The order of the low levels of BHe⁵⁺ at R = 2.5 bohr

Two electrons move in the continuum around fixed nuclei: B and He are a distance R apart, where R = 2.5. In atomic units Ĥ = h₁ + h₂ + 1/r₁₂, with h = −∇²/2 − 5/r_B − 2/r_He. Energies omit the nuclear repulsion, 10/2.5 = 4. The point group is C∞v, of whose rotations about the z axis only multiples of 45° are used to sort the states. Levels are numbered 1¹Σ⁺, 2¹Σ⁺, … in each sector. How much of their order can be proved?

Bounds are rounded outwards (lower ones down, upper ones up). Gaps come from the printed numbers.

The states of h below −1.59 are counted by the eigenvalues above 1 of its Birman–Schwinger kernel. Expanding that in 1300 Sturmians, with a bound on the rest, shows that eigenvalue number 19 is at most 0.953, so there are only 18: 8×σ + 4×π + δ. Gaussian orbitals |i⟩ approximate those, and 3×π + 7×σ + δ more allow for correlation. Bounds on their residuals prove h ≥ Σ eᵢ|i⟩⟨i| − 1.59(1 − P), where P projects on all 33. These are the main ones used below, with their radius about the centre of charge, their mean inverse distance from each kind of centre (which shows where they sit) and their e:

orbital | √⟨r²⟩ | ⟨1/r_B⟩ | ⟨1/r_He⟩ | e
1σ | 0.792 | 5.00 | 0.40 | −13.308
2σ | 1.33 | 0.88 | 1.06 | −4.325
1π | 1.26 | 1.25 | 0.40 | −3.906
3σ | 1.65 | 0.80 | 1.53 | −3.782
4σ | 1.6 | 1.27 | 0.32 | −3.767
2π | 2.0 | 0.56 | 0.60 | −2.394
5σ | 2.4 | 0.54 | 0.43 | −2.131

Without repulsion a configuration has its bare energy, the sum of its e. A state with an electron outside P is only known to lie above −13.308 − 1.59 = −14.898, a ceiling on every bound from these orbitals. Bazley's projection restores part of the repulsion: by Cauchy–Schwarz, 1/r₁₂ is at least the operator that is (Q r₁₂ Q)⁻¹ on a set Q of configurations and 0 elsewhere, so that replacement lowers every level. Here Q holds all 1089 products, and the true Ĥ in the same space gives upper bounds (6.3 s). Each gap is relative to the level's distance below the one-electron ion at −13.300.

level | leading configuration (uncertified) | its bare energy | lower | upper | gap
1¹Σ⁺ | (1σ)² 98% | −13.308 − 13.308 = −26.616 | −23.837 | −23.623 | 2.1%
1³Σ⁺ | 1σ 2σ 80% | −13.308 − 4.325 = −17.633 | −17.020 | −17.008 | 0.32%
2¹Σ⁺ | 1σ 2σ 75% | −13.308 − 4.325 = −17.633 | −17.006 | −16.992 | 0.38%
2³Σ⁺ | 1σ 3σ 73% | −13.308 − 3.782 = −17.090 | −16.327 | −16.311 | 0.53%
3¹Σ⁺ | 1σ 3σ 70% | −13.308 − 3.782 = −17.090 | −16.219 | −16.180 | 1.4%
1³Π | 1σ 1π 96% | −13.308 − 3.906 = −17.214 | −16.167 | −16.148 | 0.67%
1¹Π | 1σ 1π 92% | −13.308 − 3.906 = −17.214 | −16.085 | −16.050 | 1.3%
3³Σ⁺ | 1σ 4σ 88% | −13.308 − 3.767 = −17.075 | −16.078 | −16.059 | 0.69%
4¹Σ⁺ | 1σ 4σ 91% | −13.308 − 3.767 = −17.075 | −15.974 | −15.935 | 1.5%
2³Π | 1σ 2π 94% | −13.308 − 2.394 = −15.702 | −15.198 | −15.168 | 1.6%
2¹Π | 1σ 2π 91% | −13.308 − 2.394 = −15.702 | −15.185 | −15.151 | 1.8%
4³Σ⁺ | 1σ 5σ 86% | −13.308 − 2.131 = −15.439 | −14.986 | −14.962 | 1.4%
5¹Σ⁺ | 1σ 5σ 83% | −13.308 − 2.131 = −15.439 | −14.975 | −14.947 | 1.7%

The same calculation puts every other level at −14.898 or above, so exactly 5·1 + 2·2 + 4·3 + 2·6 = 33 states lie lower, counting each level's spin and spatial degeneracy. The proved order is 1¹Σ⁺ < 1³Σ⁺ < 2¹Σ⁺ < 2³Σ⁺ < 3¹Σ⁺ < 1³Π < {1¹Π, 3³Σ⁺} < 4¹Σ⁺ < {2³Π, 2¹Π} < {4³Σ⁺, 5¹Σ⁺}, with overlapping enclosures in braces. Repulsion puts 3¹Σ⁺ below 1¹Π, although 1σ 3σ starts 0.124 above 1σ 1π.

Separate Temple–Lehmann bounds with correlated Gaussians narrow 1¹Σ⁺ to [−23.6320511, −23.6320155], 1³Σ⁺ to [−17.009662, −17.009268], 2¹Σ⁺ to [−16.9948, −16.9932], 3¹Σ⁺ to [−16.1866, −16.1837], 1³Π to [−16.15282, −16.15070] and 4¹Σ⁺ to [−15.9439, −15.9402].

Where one configuration makes up at least half of both a triplet and a singlet of the same symmetry, the best of these enclosures test Hund's rule. The means are those of the pure configuration in each spin:

configuration | levels | ⟨r₁₂⟩ | ⟨1/r₁₂⟩ | singlet − triplet | lower level
1σ 2σ | 1³Σ⁺, 2¹Σ⁺ | 1.65, 1.63 | 0.780, 0.879 | [0.014468, 0.016462] | triplet
1σ 3σ | 2³Σ⁺, 3¹Σ⁺ | 2.00, 1.98 | 0.691, 0.789 | [0.1244, 0.1433] | triplet
1σ 1π | 1³Π, 1¹Π | 1.07, 1.02 | 1.13, 1.30 | [0.06570, 0.10282] | triplet
1σ 4σ | 3³Σ⁺, 4¹Σ⁺ | 1.16, 1.12 | 1.04, 1.24 | [0.1151, 0.1378] | triplet
1σ 2π | 2³Π, 2¹Π | 2.21, 2.21 | 0.544, 0.563 | [−0.017, 0.047] | undecided
1σ 5σ | 4³Σ⁺, 5¹Σ⁺ | 2.38, 2.38 | 0.514, 0.535 | [−0.013, 0.039] | undecided